Exactly solvable pieces for the SU(3) Heisenberg model on the Shastry–Sutherland lattice, J = (1, 1)

SU(3) spins, each with three colours, sit on the infinite Shastry–Sutherland lattice (a square lattice with orthogonal diagonal dimers, equivalent to the tiling 3².4.3.4). Its 2D cell has four sites (A1 to A4), and A2(−1,0) is A2 shifted by (−1,0) cells. Each cell's ten bonds form two symmetry classes:
class 1, J₁ = 1: A1–A2, A1–A2(−1,0), A1–A3, A1–A3(0,1), A2–A4, A2–A4(0,1), A3–A4, A3–A4(−1,0) (making a connected net)
class 2, J₂ = 1: A1–A4(−1,1), A2–A3 (making dimers)
H = Σ J Pᵢⱼ counts each bond once, and Pᵢⱼ swaps two sites' colours. Bound the ground-state energy per site, e.

Decimal bounds are rounded outwards (lower ones down, upper ones up). Gaps and percentages come from the printed numbers.

Let pₖ be the mean of ⟨P⟩ over class k. The classes have 2 and 1/2 bonds per site, so e = 2p₁ + (1/2)p₂. An operator inequality on a small piece, averaged over its symmetry copies, constrains p₁ and p₂ in any state. Minimizing e under such constraints gives a lower bound. A piece's sites are numbered as listed. The sum C of all swaps within a set equals Σ (column − row) over the boxes of its Young diagram, which has at most three rows, and subsets' diagrams combine by the Littlewood–Richardson rule. Diagrams are given by row lengths, in the order of the C terms.

Single bonds allow −1 ≤ p₁, p₂ ≤ 1, so e ≥ −5/2, with the optimum p = (−1, −1).

Stars.
(a) On the five-arm star {A1, A2, A3, A2(−1,0), A3(0,1), A4(−1,1)}, P₁₂+P₁₃+P₁₄+P₁₅+P₁₆ = C(1…6) − C(2…6) has minimum −2, at [3,2,1] [3,2] (C = 0, 2) and [4,1,1] [4,1] (C = 3, 5), and next −1, for example at [2³] [2,2,1] (C = −3, −2). Its bonds 1–2, 1–3, 1–4, 1–5 (class 1) and 1–6 (class 2) give 4p₁ + p₂ ≥ −2, which the last optimum's −5 violates.
By (a), e = (1/2)(4p₁ + p₂) ≥ −1, now at p = (−1/4, −1).

Simplices gain nothing, as p = (−1/4, −1) still satisfies the one inequality kept for these pieces: 2p₁ + p₂ ≥ −3, from equal weights on the triangle {A1, A2, A3}.

Complete multipartite pieces.
(b) On the square {A1, A4, A2, A3} (opposite corners first), P₁₃+P₁₄+P₂₃+P₂₄ = C(1…4) − C(3,4) − C(1,2) has minimum −2, at [2,1,1] [2] [1,1] (C = −2, 1, −1) and [2,2] [2] [2] (C = 0, 1, 1), up to swapping like groups of sites, and next 0, for example at [2,1,1] [1,1] [1,1] (C = −2, −1, −1). Its four bonds of class 1 give 4p₁ ≥ −2, which the last optimum's −1 satisfies.
They gain nothing, as p = (−1/4, −1) still satisfies the one inequality kept for these pieces.

Pieces with weighted inner bonds.
(c) On the 6-site piece {A1, A2, A3, A4(−1,1), A2(−1,0), A3(0,1)}, P₁₂+P₁₃+P₁₄+P₁₅+P₁₆+P₄₅+P₄₆ = C(1…6) − C(2…6) + C(4…6) − C(5,6) has minimum −3, at [2³] [2,2,1] [1³] [1,1] (C = −3, −2, −3, −1), [3,2,1] [3,2] [2,1] [2] (C = 0, 2, 0, 1) and [4,1,1] [4,1] [2,1] [2] (C = 3, 5, 0, 1), and next −2. Its bonds 1–2, 1–3, 1–5, 1–6, 4–5, 4–6 (class 1) and 1–4 (class 2) give 6p₁ + p₂ ≥ −3, which the last optimum's −5/2 satisfies.
They gain nothing, as p = (−1/4, −1) still satisfies all 26 inequalities kept for these pieces. The others aren't listed here.

Trial states give upper bounds.
A group of n sites, antisymmetrized in n colours, has P = −1 inside. Between groups of n and m sites with s colours in common, ⟨P⟩ = s/(nm).
Colour {A1, A4(−1,1)} with 1,2 and {A2, A3} with 1,3, and repeat in every cell. Then p₁ = 1/4 and p₂ = −1, so e ≤ 0.
Colour {A1, A2(−1,0), A4(−1,1)} with 1,2,3, {A3, A1(0,−1), A4(−1,0)} with 1,2,3, {A1(0,1), A2(0,1), A3(0,1)} with 1,2,3 and {A2(0,2), A3(0,2), A4(0,2)} with 1,2,3, and repeat by (1,0) and (0,3). Then p₁ = (8 × (−1) + 16 × 1/3)/24 = −1/9 and p₂ = (4 × (−1) + 2 × 1/3)/6 = −5/9, so e ≤ −1/2 = −0.5.
Random colours have e = 5/6, and the second state gains 4/3 on that.

Each row keeps the pieces above it, except in the last column. Gaps run from the exact fractions above to the −1/2 of the second state, relative to that gain.
pieces added | inequalities kept for these pieces (the strongest for each left side) | e ≥ | gap | e ≥ from these and single bonds
single bonds | 4 | −2.5000 | 150% | −2.5000
stars | 5 | −1.0000 | 38% | −1.0000
simplices | 1 | −1.0000 | 38% | −2.5000
complete multipartite pieces | 1 | −1.0000 | 38% | −1.5000
pieces with weighted inner bonds | 26 | −1.0000 | 38% | −1.1667
The last column also rests on:
  for complete multipartite pieces, e = (1/2)p₂ + (1/2)(4p₁) ≥ −1/2 − 1 = −3/2
  for pieces with weighted inner bonds, e = (1/6)p₂ + (1/3)(6p₁ + p₂) ≥ −1/6 − 1 = −7/6
Of the inequalities kept in all rows together, 29 aren't printed above, as no bound in the table needs them.

So −1.0000 ≤ e ≤ −0.5000. With e ≤ −1/2, single bonds and the lettered inequalities force −0.500 ≤ p₁ ≤ 0.000.

Varying J₂ alone needs no new inequality. The bound is then a broken line:
J₂ | optimal p | e ≥
0 to 1 | (−1/2, 0) | −1
1 to 2 | (−1/4, −1) | −1/2 − (1/2)J₂